The ground-state spin of Mn₁₂ as a square cupola

All 12 sites are Mn²⁺ (s = 5/2). H = Σ J Sᵢ·Sⱼ over 20 bonds (model values, cm⁻¹):
J = 6 on the path 1–2–…–8, 1–8, 1–9, 2–9, 3–10, 4–10, 5–11, 6–11, 7–12, 8–12, 9–10, 9–12, 10–11, 11–12
Without diagonalizing, which total spin from 0 to 30 has the least energy E(S)? M is the total Sᶻ.

Bounds are rounded outwards (lower ones down, upper ones up) unless marked “about”. Differences and the percentage come from the printed bounds.

Lieb–Mattis fails on the loop 1–2–9–1, with its 3 antiferromagnetic bonds. A best collinear state turns 2, 4, 6, 8, 9, 11 down and frustrates 2–9, 3–10, 6–11, 7–12, for an energy −750 + 2×150 = −450 and |M| = 0.

S(A) sums the spins on the sites A, and a ⊗ b → c gives the sizes of two spins and of their sum. In a coupled state Sᵢ acts as gᵢS(A) (projection theorem), with g = 1 at first. Joining A to B adds the energy K times the product S(A)·S(B), where K = Σ J gᵢgⱼ over the bonds between them:
  Align S(1,10,12) to 15/2: g = 1/3.
  Align S(2,4) to 5: g = 1/2.
  Align S(5,7) to 5: g = 1/2.
  Align S(9,11) to 5: g = 1/2.
  S(5,7) with S₆, 5 ⊗ 5/2 → 5/2: product (8.75 − 30 − 8.75)/2 = −15, K = 2×6×(1/2) = 6, energy −90; g scales by (30 − 15)/8.75 = 12/7 and −5/7.
  S(2,4) with S₃, 5 ⊗ 5/2 → 5/2: product (8.75 − 30 − 8.75)/2 = −15, K = 2×6×(1/2) = 6, energy −90; g scales by (30 − 15)/8.75 = 12/7 and −5/7.
  S(2,3,4) with S₈, 5/2 ⊗ 5/2 → 5: product (30 − 8.75 − 8.75)/2 = 6.25, K = 0, energy 0; g scales by 1/2 and 1/2.
  S(1,10,12) with S(9,11), 15/2 ⊗ 5 → 5/2: product (8.75 − 63.75 − 30)/2 = −42.5, K = 5×6×(1/3)×(1/2) = 5, energy −212.5; g scales by (63.75 − 42.5)/8.75 = 17/7 and −10/7.
  S(1,9,10,11,12) with S(5,6,7), 5/2 ⊗ 5/2 → 5: product (30 − 8.75 − 8.75)/2 = 6.25, K = 6×(−5/7)×(6/7) + 6×(−5/7)×(−5/7) + 6×(17/21)×(6/7) = 174/49, energy 2175/98; g scales by 1/2 and 1/2.
  S(1,5,6,7,9,10,11,12) with S(2,3,4,8), 5 ⊗ 5 → 0: product (0 − 30 − 30)/2 = −30, K = 2×6×(17/42)×(3/7) + 2×6×(17/42)×(1/2) + 6×(3/7)×(3/7) + 6×(3/7)×(1/2) + 6×(−5/14)×(3/7) + 6×(−5/14)×(17/42) = 501/98, energy −7515/49.
So min E ≤ −2×90 − 212.5 + 2175/98 − 7515/49 = −25660/49, with S = 0. A matrix-product state certifies E(0) ≤ −600.87. Any sector with a lower bound above that is out.

Split H − 27M into solvable pieces, whose minima add up to a lower bound. M′ is a piece's own M:
  6 S₁·S₈ − 12M′ is least at 5/2 ⊗ 5/2 → 1: 6×(−7.75) − 12×1 = −58.5; likewise S₂·S₃, S₄·S₅ and S₆·S₇
  3 S(1,2,9)² − 15M′ is least at spin 3/2: 3×3.75 − 15×(3/2) = −11.25; likewise S(3,4,10)², S(5,6,11)² and S(7,8,12)²
  6 S(9,11)·S(10,12) − 12M′ is least at 5 ⊗ 5 → 1: 6×(−29) − 12×1 = −186
The pieces' fields total 15 + 12 = 27 on every site. Subtract the squares' s(s+1) terms, 315. The sum is −4×58.5 − 4×11.25 − 186 − 315 = −780, so at M = S, E(S) ≥ −780 + 27S. That reaches −600.87 at S ≈ 6.63, and excludes S ≥ 7.

A moment bound minimizes ⟨H⟩ requiring only ⟨O†O⟩ ≥ 0 for spin polynomials O of a given degree (at degree 3, scalars and vectors on connected sites), and that S² acts as S(S+1) in the moments used. Optimality adds two facts about a sector's lowest state: ⟨[H, Sᵢ·Sⱼ×Sₖ]⟩ = 0, and ⟨[O, [H, O]]⟩ ≥ 0 for O = Σ c Sᵢ·Sⱼ. Certified bounds on E(S) (costs are for S = 0), with a dash where one wasn't run:
S | multiplets | degree 1 (12 moments, <0.1 s) ≥ | degree 2 (321, 0.3 s) ≥ | + optimality (321, 0.6 s) ≥ | + degree 3 (1626, 4 s) ≥ | trial ≤
0 | 1,949,156 | −735.01 | −612.94 | −610.47 | −602.84 | −600.87
1 | 5,696,691 | −732.31 | −610.23 | −607.78 | −600.33 | −597.54
2 | 9,010,561 | −726.91 | −604.67 | −602.23 | −594.97 | –
3 | 1.2×10⁷ | −718.81 | −596.29 | – | – | –
4 | 1.3×10⁷ | −708.01 | −585.07 | – | – | –
5 | 1.4×10⁷ | −694.51 | −571.02 | – | – | –
6 | 1.5×10⁷ | −678.31 | −554.14 | – | – | –
The spins not listed are already excluded.

Degree 1 removes none; degree 2 removes S = 3 to 6; optimality removes none; degree 3 removes S = 1 and 2. E(0) is enclosed to 1.97 cm⁻¹ (0.33% of 600.87). So the ground state has S = 0, as the collinear state suggests. The lowest level of another spin lies between −600.33 + 600.87 = 0.54 and −597.54 + 602.84 = 5.3 cm⁻¹ higher. In H − hM, no higher spin crosses before h = 0.54 cm⁻¹, about 0.58 T at g = 2 (0.9337 cm⁻¹ per tesla).

Uncertified, symmetrized ⟨Sᵢ·Sⱼ⟩ at S = 0 in the last relaxation (trial state in brackets), for one bond of each symmetry class: −3.75 (−3.73) on 1–2, −7.48 (−7.45) on 1–8, −3.50 (−3.48) on 1–9, −6.89 (−6.88) on 9–10.